Stability against breakup of p K⁺ p̄ π⁻

Four point charges move in continuous three-dimensional space, with H = Σ pᵢ²/2mᵢ + Σᵢ<ⱼ qᵢqⱼ/rᵢⱼ and ħ = 1. Particles 1 to 4 are p, p̄, K⁺, π⁻, with charges +1, −1, +1, −1 and masses 8.88, 8.88, 4.672, 1.321 in muon masses, so that energies are in muonic hartree. Only Coulomb forces act, and nothing decays. E is the bottom of the spectrum, at zero total momentum. Labels such as 12 name groups of particles. Is there a bound state, and by how much?

All bounds are rounded outwards (lower ones down, upper ones up). Percentages come from the printed numbers and, except the first trial function's, are rounded down.

By the HVZ theorem the continuum starts at the lowest breakup into two fragments. A trial energy proves binding only against lower bounds on those. A fragment with no attraction counts as 0, and a pair with attraction −g/r and ν = 1/mᵢ + 1/mⱼ has −g²/(2ν). Triples are bounded below by a verified local energy (Barta) or by their pairs. Upper bounds come from Gaussians or from their own breakups. Rounded outwards:
12 (p p̄): g = 1, ν = 1/8.88 + 1/8.88, energy −2.22
14 (p π⁻): g = 1, ν = 1/8.88 + 1/1.321, energy [−0.574968, −0.574967]
23 (p̄ K⁺): g = 1, ν = 1/8.88 + 1/4.672, energy [−1.530673, −1.530672]
34 (K⁺ π⁻): g = 1, ν = 1/4.672 + 1/1.321, energy [−0.514911, −0.514910]
123 (p p̄ K⁺): [−2.223640, −2.220000], not shown to be below its pair 12
124 (p p̄ π⁻): [−2.223080, −2.220000], not shown to be below its pair 12
134 (p K⁺ π⁻): [−0.598445, −0.594056], at least 3.3% below its pair 14
234 (p̄ K⁺ π⁻): [−1.533240, −1.530672], not shown to be below its pair 23

The breakups are:
fragments | their charges | energy
12 + 34 | 0, 0 | [−2.734911, −2.734910]
124 + 3 | −1, +1 | [−2.223080, −2.220000]
123 + 4 | +1, −1 | [−2.223640, −2.220000]
14 + 23 | 0, 0 | [−2.105641, −2.105639]
234 + 1 | −1, +1 | [−1.533240, −1.530672]
134 + 2 | +1, −1 | [−0.598445, −0.594056]
13 + 24 | +2, −2 | 0
The lowest is 12 + 34.

A first trial function is exp(−Σ aᵢⱼrᵢⱼ²), with a₁₂ = 5.6, a₁₄ = 0.0030, a₂₃ = 0.018, a₃₄ = 0.30 and the rest zero. Its kinetic energy is (3/2)Σaν ≈ (3/2)(5.6 × 0.2252 + 0.0030 × 0.8696 + 0.018 × 0.3267 + 0.30 × 0.9710) ≈ 2.341. Each ⟨1/r⟩ is √(8/(πΩ)), where Ω is the pair's resistance in a network of conductances aᵢⱼ: Ω₁₂ = 0.1785, Ω₁₃ = 47.82, Ω₁₄ = 50.18, Ω₂₃ = 47.69, Ω₂₄ = 50.05, Ω₃₄ = 3.305. The potential energy is −3.777 + 0.2308 − 0.2253 − 0.2311 + 0.2256 − 0.8778 ≈ −4.655. The total, about −2.314, is 15% short of −2.734911.

Sums of such Gaussians, with every aᵢⱼ locally optimized as a random search adds terms, under a growing cap on their widths, give in ball arithmetic the upper bounds U. Margins are relative, and rounded down.
Gaussians | U | margin below −2.734911 | seconds
1 | −2.3170 | −15.3% | 0.2
3 | −2.6470 | −3.22% | 0.6
8 | −2.7256 | −0.341% | 1.6
20 | −2.733732 | −0.0432% | 3.5
60 | −2.734741 | −0.00622% | 7.1
200 | −2.734821 | −0.00330% | 22

The best U stays 8.9×10⁻⁵ above the fragments' upper bound, with ⟨r₁₄⟩ = 53 in the last trial state. So no binding is found, though these bounds don't exclude it. A separate splitting of H into triples gives E ≥ −2.9097, so the binding energy is at most 0.175.